Weighted cluster bounds for the extended Hubbard model on a two-dimensional net with triangles and three sites per cell at n = 8/9

Spin-½ electrons move on an infinite two-dimensional lattice with sites A, B and C in each cell. Each cell's bonds, with the far end's cell offset in brackets, are of five types:
  α: A–B
  β: A–C
  γ: B–C
  δ: A–B(1,0), B–A(0,1)
  ζ: B–B(1,1)
Coordination numbers are 4 for A, 6 for B, and 2 for C.

  H = Σ_bonds [−t T_ij + V n_i n_j] + Σ_sites U d_i,

with T_ij = Σ_σ (c†_iσ c_jσ + h.c.), n_i = n_i↑ + n_i↓ and d_i = n_i↑ n_i↓. Here t = 1, V = 1 and U = 16. There are n = 8/9 electrons per site, or 8/3 per cell, and e is the ground-state energy per site. How well do clusters of 2 to 8 sites bound e from below?

Bounds are rounded outwards (lower ones down, upper ones up), and levels are rounded down unless marked “about”. Unless stated otherwise, gaps and percentages come from the printed numbers.

Single bonds. Sharing each site's terms equally among its bonds writes H − μ Σ n_i, with μ = 4.2, as a sum of two-site operators h.
  α, 1 per cell (1 = A, 2 = B): h = −T_12 + n_1 n_2 + 4 d_1 + (8/3) d_2 − 1.05 n_1 − 0.7 n_2. With N = 0 to 4 electrons the lowest levels are 0, −0.875 − 0.025√1649 ≥ −1.8902, −1.9060, 1.5940 and 43/6.
  β, 1 per cell (1 = A, 2 = C): h = −T_12 + n_1 n_2 + 4 d_1 + 8 d_2 − 1.05 n_1 − 2.1 n_2. The levels are 0, −1.575 − 0.025√2041 ≥ −2.7045, −2.8693, 1.4929 and 9.7.
  γ, 1 per cell (1 = B, 2 = C): h = −T_12 + n_1 n_2 + (8/3) d_1 + 8 d_2 − 0.7 n_1 − 2.1 n_2. The levels are 0, −1.4 − 0.1√149 ≥ −2.6207, −2.6252, 0.9270 and 136/15.
  δ, 2 per cell (1 = A, 2 = B): the same h as α.
  ζ, 1 per cell (1 = B, 2 = B): h = −T_12 + n_1 n_2 + (8/3)(d_1 + d_2) − 0.7(n_1 + n_2). The levels are 0, −1.7, −26/15, 47/30 and 98/15.
A cell has ⟨Σ n_i⟩ = 8/3, so e ≥ [−1.906 − 2.8693 − 2.6252 + 2 × (−1.906) − 1.7334 + 4.2 × 8/3]/3 ≥ −0.5820.

Upper bounds come from trial states. Uncorrelated sites, filled at random so as to minimize just the on-site terms, have energy 128/81. A Hartree–Fock state (local spins up to 0.49, a net spin of 0.04 per site) gives e ≤ 0.9401. Separate strips holding 8/9 of the bonds, in matrix-product states of bond dimension 120, give e ≤ 0.8511. A gap is the distance from a lower bound to 0.8511, relative to the energy 128/81 − 0.8511 ≈ 0.7291 gained over the uncorrelated sites.

Anderson's clusters. Averaging a ground state over the lattice's symmetries keeps its energy and gives equivalent terms equal means. So if a cluster operator h has the same total coefficient, for each type of term, as one cell of H − μ Σ n_i, then 3e − (8/3)μ = ⟨h⟩, which is at least the lowest level λ of h over all sectors of particle number and Sᶻ. Each bound has its own best μ, and a cluster's means refer to a mixture of the lowest states of h with the right density. Several clusters (I, II, …) may share h, and then their λ add. In equal sharing, each of them counts once for every symmetric copy that it has per cell. The table gives the lower bound on e when each total is shared equally, and when the shares are optimized. Sites are named by position, so B10 is site B of cell (1,0).
row | sites | shape | bonds | largest sector | equal weights | optimized | gap | seconds
(a) | A00 B00 C00; B00 A01 B11 | triangle; triangle | 1α 1β 1γ; 2δ 1ζ | 9 | 0.2010 | 0.3187 | 73% | 0.2
(b) | A00 B00 C00 A01; B00 A01 C01 B11 | triangle, one dangling site; triangle, one dangling site | 1α 1β 1γ 1δ; 1β 2δ 1ζ | 36 | 0.1732 | 0.3621 | 67% | 0.3
(c) | A00 B00 C00 B10; A00 B00 C00 B11 | triangle, one dangling site; triangle, one dangling site | 1α 1β 1γ 1δ; 1α 1β 1γ 1ζ | 36 | −0.0958 | 0.2370 | 84% | 0.3
(d) | B00 A01 B01 C01 B11 | two triangles | 1α 1β 1γ 2δ 1ζ | 100 | 0.4081 | 0.4314 | 58% | 0.2
(e) | A00 B00 C00 A01 B11 C11 | two triangles, one dangling site | 1α 1β 2γ 2δ 1ζ | 400 | 0.3318 | 0.4425 | 56% | 1
(f) | B00 C00 A01 B01 C01 B11 | two triangles, one dangling site | 1α 1β 2γ 2δ 1ζ | 400 | 0.3957 | 0.4870 | 50% | 0.6
(g) | A00 B00 C00 A01 A11 B11 C11 | three triangles | 2α 2β 2γ 2δ 1ζ | 1225 | 0.3366 | 0.4593 | 54% | 1
(h) | A00 B00 C00 A01 B01 C01 B11 | three triangles | 2α 2β 2γ 2δ 1ζ | 1225 | 0.1145 | 0.5361 | 43% | 3
(i) | A00 B00 C00 A01 B10 A11 B11 C11 | three triangles, 5-ring | 2α 2β 2γ 4δ 1ζ | 4900 | 0.3541 | 0.5314 | 44% | 9
With equal weights (b), (c), (e), (f), (g), (h) and (i) each lose to some smaller cluster. Optimized, (d) with 5 sites beats every equal-weight row.

Number the sites as listed, from 1. Row (a) has bonds α 12, β 13, γ 23 in I and δ 12 23, ζ 13 in II. Its optimized weights, at μ = 9.21, round to
  h on I = −T_12 − T_13 − T_23 + 7.46 d_1 + 4.27 d_2 + 16 d_3 + n_1 n_2 + n_1 n_3 + n_2 n_3 − 4 n_1 − 2.32 n_2 − 9.21 n_3.
  h on II = −2(T_12 + T_23)/2 − T_13 + 8.54 d_2 + 11.73(d_1 + d_3)/2 + 2(n_1 n_2 + n_2 n_3)/2 + n_1 n_3 − 5.21 n_2 − 6.89(n_1 + n_3)/2.
With 0, 1, 2, … electrons the lowest levels are about 0.00, −9.59, −13.466, −13.463, −9.40, −2.50, 8.67 on I; 0.00, −6.29, −10.139, −10.140, −6.43, −0.01, 8.07 on II. The proved minima give e ≥ [−13.4661 − 10.1402 + 9.21 × 8/3]/3 = 0.3179. A separate certificate, not shown, has less rounded coefficients, and its own minima over all particle numbers give 0.3187.

Row (d) has bonds α 23, β 24, γ 34, δ 12 25, ζ 15. Its optimized weights, at μ = 9.44, round to
  h = −T_23 − T_24 − T_34 − 2(T_12 + T_25)/2 − T_15 + 16 d_2 + 13.66(d_1 + d_5)/2 + 2.34 d_3 + 16 d_4 + n_2 n_3 + n_2 n_4 + n_3 n_4 + 2(n_1 n_2 + n_2 n_5)/2 + n_1 n_5 − 9.44 n_2 − 6.77(n_1 + n_5)/2 − 2.67 n_3 − 9.44 n_4.
The levels are about 0.00, −10.85, −18.98, −22.62, −23.879, −23.880, −21.88, −16.89, −9.48, 0.29, 15.36. The proved minimum gives e ≥ [−23.8801 + 9.44 × 8/3]/3 ≥ 0.4310. A separate certificate with less rounded coefficients gives 0.4314.

Row (e) has bonds α 12, β 13, γ 23 56, δ 24 45, ζ 25. Its optimized weights, at μ = 9.57, round to
  h = −T_12 − T_13 − 0.99 T_23 − 0.01 T_56 − 1.12 T_24 − 0.88 T_45 − T_25 + 5.34 d_1 + 10.66 d_4 + 10.52 d_2 + 5.48 d_5 + 15.98 d_3 + 0.02 d_6 + n_1 n_2 + n_1 n_3 + 1.05 n_2 n_3 − 0.05 n_5 n_6 + 1.45 n_2 n_4 + 0.55 n_4 n_5 + n_2 n_5 − 4.1 n_1 − 5.47 n_4 − 6.69 n_2 − 2.88 n_5 − 9.6 n_3 + 0.03 n_6.
The levels are about 0.00, −10.22, −17.43, −21.73, −24.189, −24.192, −24.195, −24.194, −21.11, −16.61, −8.76, 1.01, 14.58. The proved minimum gives e ≥ [−24.1950 + 9.57 × 8/3]/3 ≥ 0.4416. A separate certificate with less rounded coefficients gives 0.4425.

Row (g) has bonds α 12 56, β 13 57, γ 23 67, δ 24 46, ζ 26. In its certificate, at μ = 9.75, h is the sum over rows of the coefficient times the average of the operators.
operators | equal share | mean at equal shares (uncertified) | optimized coefficient, rounded
d_i on A, total 16:
  d_1, d_5 | 2/3 | 0.02 | 5.13
  d_4 | 1/3 | 0.04 | 10.87
n_i on A, total −9.75:
  n_1, n_5 | 2/3 | 0.98 | −4.14
  n_4 | 1/3 | 0.71 | −5.61
The terms that leave no choice add −(T_12 + T_56)/2 − (T_13 + T_57)/2 − (T_23 + T_67)/2 − 2(T_24 + T_46)/2 − T_26 + 16(d_2 + d_6)/2 + 16(d_3 + d_7)/2 + (n_1 n_2 + n_5 n_6)/2 + (n_1 n_3 + n_5 n_7)/2 + (n_2 n_3 + n_6 n_7)/2 + 2(n_2 n_4 + n_4 n_6)/2 + n_2 n_6 − 9.75(n_2 + n_6)/2 − 9.75(n_3 + n_7)/2.
The levels are about 0.00, −7.26, −12.74, −17.50, −21.54, −23.31, −24.621, −24.623, −23.19, −21.43, −16.92, −12.14, −5.96, 3.26, 13.50. The proved minimum gives e ≥ [−24.6234 + 9.75 × 8/3]/3 ≥ 0.4588. A separate certificate with less rounded coefficients gives 0.4593. Equal weights let ⟨n_1⟩ exceed ⟨n_4⟩ by 0.27, and the optimum brings both to about 0.92.

Reweighting (g) gains 0.1227, or 24% of its gap at equal weights. By the unrounded bounds of separate runs, reweighting only n_i gives 49% of that gain and only d_i gives 7%.

The gap 0.3918 of (g) splits among the terms of H by the difference of their uncertified means:
term | coefficient per site | mean in the bound | in the best trial state | part of the gap
T_ij on α bonds | −1/3 | 0.58339 | 0.28293 | 0.1002
T_ij on β bonds | −1/3 | 0.73324 | 0.39454 | 0.1129
T_ij on δ bonds | −2/3 | 0.80844 | 0.42630 | 0.2548
T_ij on ζ bonds | −1/3 | 0.76810 | 0.43557 | 0.1108
d_i on A | 16/3 | 0.03057 | 0.01693 | −0.0727
d_i on B | 16/3 | 0.02798 | 0.01238 | −0.0832
d_i on C | 16/3 | 0.02379 | 0.01107 | −0.0678
n_i n_j on α bonds | 1/3 | 0.65585 | 0.68010 | 0.0081
n_i n_j on β bonds | 1/3 | 0.87710 | 0.91454 | 0.0125
n_i n_j on δ bonds | 2/3 | 0.64152 | 0.67188 | 0.0202
Three smaller terms, not listed, make up −0.0041. These approximate parts add up to 0.3917.

Result: 0.5361 ≤ e ≤ 0.8511, a gap of 43%. The lower bound comes from row (h), by a separate certificate that is not shown. The best mean-field energy found, 0.9401, is too high by 0.0890 to 0.4040.